Bosons with density-assisted hopping on the lattice of corner-sharing octahedra at filling 1

Each site of the infinite lattice of corner-sharing octahedra (the anion sites of a cubic perovskite) holds any number of bosons, n = b†b. A site has 8 neighbours.
H = −Σ_⟨ij⟩ K_ij + Σ u_i, with K_ij = b_i†b_j + (1/3)b_i†(n_i + n_j)b_j + h.c. and u = 20n(n − 1).
Bound e, the lowest energy per site at mean density ⟨n⟩ = 1.

Bounds and percentage ranges are rounded outwards (lower ends down, upper ends up), and the tail's coefficients down. Gaps and other percentages come from the printed numbers.

Anderson's bound writes H as a sum of overlapping cluster Hamiltonians h, each at least its lowest level. Single bonds need no chemical potential here. Each h conserves N = Σ n, so small N can be diagonalized (levels at or near the minimum are rounded down, to certified floors). For the tail of large N, h is bounded by a sum of one-site floors, since K_ij ≤ κ_i + κ_j with κ = (2/3)n + (2/3)n².
A bond has h = −K₁₂ + (1/8)(u₁ + u₂). On |1, 1⟩, |2, 0⟩ (symmetrized) it is [0, −8/3; −8/3, 5]. For N = 0…2 the lowest levels are 0, −1, −1.1553. For whole n the floor is (11/6)n² − (19/6)n ≥ 2n − 10/3 on each end, so h ≥ 2N − 20/3, which is at least −0.6667 from N = 3 on. So e ≥ 4 × (−1.1553) ≥ −4.622.

For the star of bonds around a site, let h be 0.57u − 6.14n at the centre, plus the mean of 0.43u − 2.3n − 4K over its 8 neighbours. For N = 0…12 the lowest levels are 0, −6.464, −7.433, −8.271, −8.994, −9.604, −10.097, −10.461, −10.671, −10.6728, −10.334, −9.707, −8.842, and none is below −7.765 from there to N = 19. For whole n the floor is (131/15)n² − 20.207n ≥ 2n − 13.474 on the centre and (89/120)n² − (407/240)n ≥ 2n − 4.425 on each of 8 tips, so h ≥ 2N − 48.874, which is at least −8.874 from N = 20 on. The stars add up to H with u replaced by u − 8.44n, so e ≥ 8.44 − 10.6728 ≥ −2.233.

Trial states bound e from above. The best Gutzwiller product of one-site states that was found has probabilities P(0), P(1), … ≈ 0.124, 0.757, 0.115, 0.004, <0.001, … with |⟨b⟩| = 0.76. From its unrounded amplitudes, on-site energy 5.126 and hopping −6.674 give e ≤ −1.548. Products of clusters of 2 sites, holding 1/8 of the bonds, give −1.569. Those of 3 sites, holding 1/4 of the bonds, give −1.594. Those of 4 sites, holding 5/16 of the bonds, give −1.607.

In the table, a cluster's bonds first have equal weights within a class, each with its share of its ends. Then each u, n and bond gets its own weight. The chemical potential is optimized for every entry. Sectors up to the listed N are certified one by one, on symmetric states, which hold the lowest level by Perron–Frobenius. A star's rim is the bonds among its tips. Gaps from the reweighted bounds to −1.607 are relative to T = 6.63, the size of the hopping energy in the cluster product.
clusters | sites | N ≤ | states in the largest sector | e ≥ (equal) | e ≥ (reweighted) | gap | seconds
bonds | 2 | 24 | 13 | −4.622 | −4.622 | 45% | 0.05
triangles | 3 | 6 | 7 | −3.616 | −3.616 | 30% | 0.03
two triangles on one bond | 4 | 8 | 55 | −3.158 | −3.109 | 23% | 0.1
stars | 9 | 19 | 1665 | −2.269 | −2.233 | 9.4% | 1
stars with their rims | 9 | 19 | 34985 | −2.439 | −2.233 | 9.4% | 28

Once averaged over the lattice's symmetries, a state has the same ⟨n⟩, ⟨u⟩ and ⟨K⟩ throughout each class, and reweighting exploits that. The optimum of the equally weighted stars with their rims has these uncertified averages:
part | averages | its best share of the class's u or K
α: 1 site of degree 8 | ⟨n⟩ = 1.00, ⟨u⟩ = 4.30 | 0.57
β: 8 sites of degree 3 | ⟨n⟩ = 1.00, ⟨u⟩ = 3.77 | 0.43
8 bonds α–β | ⟨K⟩ = 1.52 | 0.99
8 bonds β–β | ⟨K⟩ = 1.65 | 0.01
After reweighting, ⟨u⟩ = 4.33 on sites and ⟨K⟩ = 1.64 on bonds. Leaving the weights of n, of u or of the bonds unoptimized gives −2.344, −2.424 or −2.432. With all weights free, also making equivalent sites agree on every P(n) up to n = 4 adds nothing visible. At the reweighted optimum (−2.233) the 9-site cluster has N = 9, and P(n) ≈ 0.105, 0.792, 0.100, 0.003, <0.001, … on a site of degree 8, against 0.122, 0.761, 0.113, 0.004, <0.001, … in the cluster product. Thus −2.233 ≤ e ≤ −1.607, and the Gutzwiller bound is too high by 0.88% to 11% of T.

With the hopping scaled by s, using reweighted stars:
s | e ≥ | Gutzwiller e ≤ | its largest |⟨b⟩|
1/4 | −0.056 | 0.000 | 0
1/2 | −0.292 | 0.000 | 0
3/4 | −0.927 | −0.243 | 0.55
5/4 | −4.115 | −3.453 | 0.85
As e is concave in s, the true hopping energy at s = 1 is at least (−4.115 + 1.607)/0.25 = −10.032 and at most (−1.607 + 0.927)/0.25 = −2.72.